A wire network of eight cells at flux 3/8 per square

· 1 2 3 ·
· 1 4 5 6
7 8 8 8 ·

Equal digits mark the unit squares of one cell, and thin wires follow the cells' outlines. With f = 3/8 flux quanta per square, bound the lowest eigenvalue λ of (−i d/ds − a)², where a is the vector potential along a wire and junctions are Kirchhoff. In a superconductor, λ sets the Little–Parks shift of Tc.

Bounds are rounded outwards (lower ones down, upper ones up). Percentages come from the printed bounds.

From the picture's lower left corner, the junctions are at A(2, 3), B(3, 3), C(2, 2), D(3, 2), E(4, 2), F(1, 1), G(2, 1), H(3, 1), I(4, 1), J(1, 0). A ring of length P whose flux is δ from an integer costs at least (2πδ/P)². Share out each wire's kinetic energy among rings:

cells enclosed | wires | P | flux | level | share | share×level ≥
2 | AB AC BD CD | 4 | 3/8 | 9π²/256 | 1/10 | 0.0346
3 | BD BE DE | 4 | 3/8 | 9π²/256 | 1/5 | 0.0693
4 | CD CG DH GH | 4 | 3/8 | 9π²/256 | 1/10 | 0.0346
6 | EI EI′ | 4 | 3/8 | 9π²/256 | 1/5 | 0.0693
7 | FJ FJ′ | 4 | 3/8 | 9π²/256 | 1/5 | 0.0693
4, 8 | CD CG DH FG FJ HI IJ | 10 | 3/2 | π²/100 | 3/10 | 0.0296
5, 8 | DE DH EI FG FJ GH IJ | 10 | 3/2 | π²/100 | 1/10 | 0.0098
7, 8 | FG FJ′ GH HI IJ | 10 | 3/2 | π²/100 | 1/5 | 0.0197
1, 2, 4 | AB AF BD DH FG GH | 8 | 3/2 | π²/64 | 2/5 | 0.0616
1, 4, 5, 8 | AC AF CD DE EI FJ IJ | 12 | 21/8 | π²/256 | 2/5 | 0.0154
2, 3, 4, 5 | AB AC BE CG EI GH HI | 8 | 3/2 | π²/64 | 1/10 | 0.0154
2, 3, 5, 6 | AB AC BE CD DH EI′ HI | 10 | 3/2 | π²/100 | 1/10 | 0.0098

No wire's shares may exceed 1 in all, and each wire collects share×level from every ring through it. The phase θ is for later.

wire | cells beside it | ℓ | θ = 2πf∫x dy | share used | cost per probability
AB | 2 | 1 | 0 | 7/10 | 0.0346 + 0.0616 + 0.0154 + 0.0098 = 0.1214
AC | 1, 2 | 1 | −3π/2 | 7/10 | 0.0346 + 0.0154 + 0.0154 + 0.0098 = 0.0752
AF | 1 | 3 | −3π/2 | 4/5 | 0.0616 + 0.0154 = 0.0770
BD | 2, 3 | 1 | −9π/4 | 7/10 | 0.0346 + 0.0693 + 0.0616 = 0.1655
BE | 3 | 2 | −3π | 2/5 | 0.0693 + 0.0154 + 0.0098 = 0.0945
CD | 2, 4 | 1 | 0 | 1 | 0.0346 + 0.0346 + 0.0296 + 0.0154 + 0.0098 = 0.1240
CG | 1, 4 | 1 | −3π/2 | 1/2 | 0.0346 + 0.0296 + 0.0154 = 0.0796
DE | 3, 5 | 1 | 0 | 7/10 | 0.0693 + 0.0098 + 0.0154 = 0.0945
DH | 4, 5 | 1 | −9π/4 | 1 | 0.0346 + 0.0296 + 0.0098 + 0.0616 + 0.0098 = 0.1454
EI | 5, 6 | 1 | −3π | 4/5 | 0.0693 + 0.0098 + 0.0154 + 0.0154 = 0.1099
EI′ | 6 | 3 | −15π/4 | 3/10 | 0.0693 + 0.0098 = 0.0791
FG | 1, 8 | 1 | 0 | 1 | 0.0296 + 0.0098 + 0.0197 + 0.0616 = 0.1207
FJ | 7, 8 | 1 | −3π/4 | 1 | 0.0693 + 0.0296 + 0.0098 + 0.0154 = 0.1241
FJ′ | 7 | 3 | 0 | 2/5 | 0.0693 + 0.0197 = 0.0890
GH | 4, 8 | 1 | 0 | 9/10 | 0.0346 + 0.0098 + 0.0197 + 0.0616 + 0.0154 = 0.1411
HI | 5, 8 | 1 | 0 | 7/10 | 0.0296 + 0.0197 + 0.0154 + 0.0098 = 0.0745
IJ | 8 | 4 | −3π | 1 | 0.0296 + 0.0098 + 0.0197 + 0.0154 = 0.0745

The cheapest wire bounds the whole, so λ ≥ 0.0745, set by HI and IJ. From above, London's trial state has constant modulus. If its phase winds (1, 0, 0, 0, 1, 0, 0, 1) times around the cells, its loop currents 2πj obey Kirchhoff's equations, with lengths as resistances and winding − flux as the source:

6j₁ − j₂ − j₄ − j₈ = 1 − 3/4
−j₁ + 4j₂ − j₃ − j₄ = −3/8
−j₂ + 4j₃ − j₅ = −3/8
−j₁ − j₂ + 4j₄ − j₅ − j₈ = −3/8
−j₃ − j₄ + 4j₅ − j₆ − j₈ = 1 − 3/8
−j₅ + 4j₆ = −3/8
4j₇ − j₈ = −3/8
−j₁ − j₄ − j₅ − j₇ + 8j₈ = 1 − 9/8

Thus j ≈ (−0.0127, −0.1586, −0.1170, −0.1297, 0.0657, −0.0773, −0.1033, −0.0381), and Σj×(right side) ≈ 0.2624. Times 4π², over the total length 27, this gives λ ≤ 0.3837. The windings (1, 1, 0, 0, 1, 0, 0, 1) give the next-lowest value, 0.3992.

Solving on each wire gives an exact count. The levels below k² number Σ⌊kℓ/π⌋ plus the negative pivots of the Hermitian matrix with diagonal Σ cot kℓ and off-diagonals −Σexp(iθ)/sin kℓ.

Here every kℓ is below π, so only the pivots count.

k | pivots, A to J | count
0.4736 | 4.05, 3.44, 4.26, 5.69, 3.82, 3.71, 3.18, 3.84, 2.06, 0.00055 | 0
0.4737 | 4.05, 3.43, 4.26, 5.69, 3.82, 3.71, 3.18, 3.83, 2.06, −0.0017 | 1

The count gives 0.224296 ≤ λ ≤ 0.224392. The rings reach 33% of that upper bound, and London's exceeds it by 71%.

The three methods at this and other fields:

flux f | rings' bound, best shares | λ | London's bound | windings
1/12 | 0.0428 | 0.0835 to 0.0836 | 0.0905 | (0, 0, 0, 0, 0, 0, 0, 0)
1/6 | 0.0629 | 0.144 to 0.145 | 0.192 | (0, 0, 0, 0, 0, 0, 0, 1)
1/4 | 0.0685 | 0.168 to 0.169 | 0.277 | (1, 0, 0, 0, 0, 0, 0, 1)
1/3 | 0.0403 | 0.199 to 0.200 | 0.326 | (1, 0, 0, 0, 1, 0, 0, 1)
3/8 | 0.0752 | 0.224296 to 0.224392 | 0.384 | (1, 0, 0, 0, 1, 0, 0, 1)
5/12 | 0.0685 | 0.238 to 0.239 | 0.390 | (1, 1, 0, 0, 1, 0, 0, 1)
1/2 | 0.108 | 0.272 to 0.273 | 0.428 | (1, 0, 1, 1, 0, 1, 1, 1)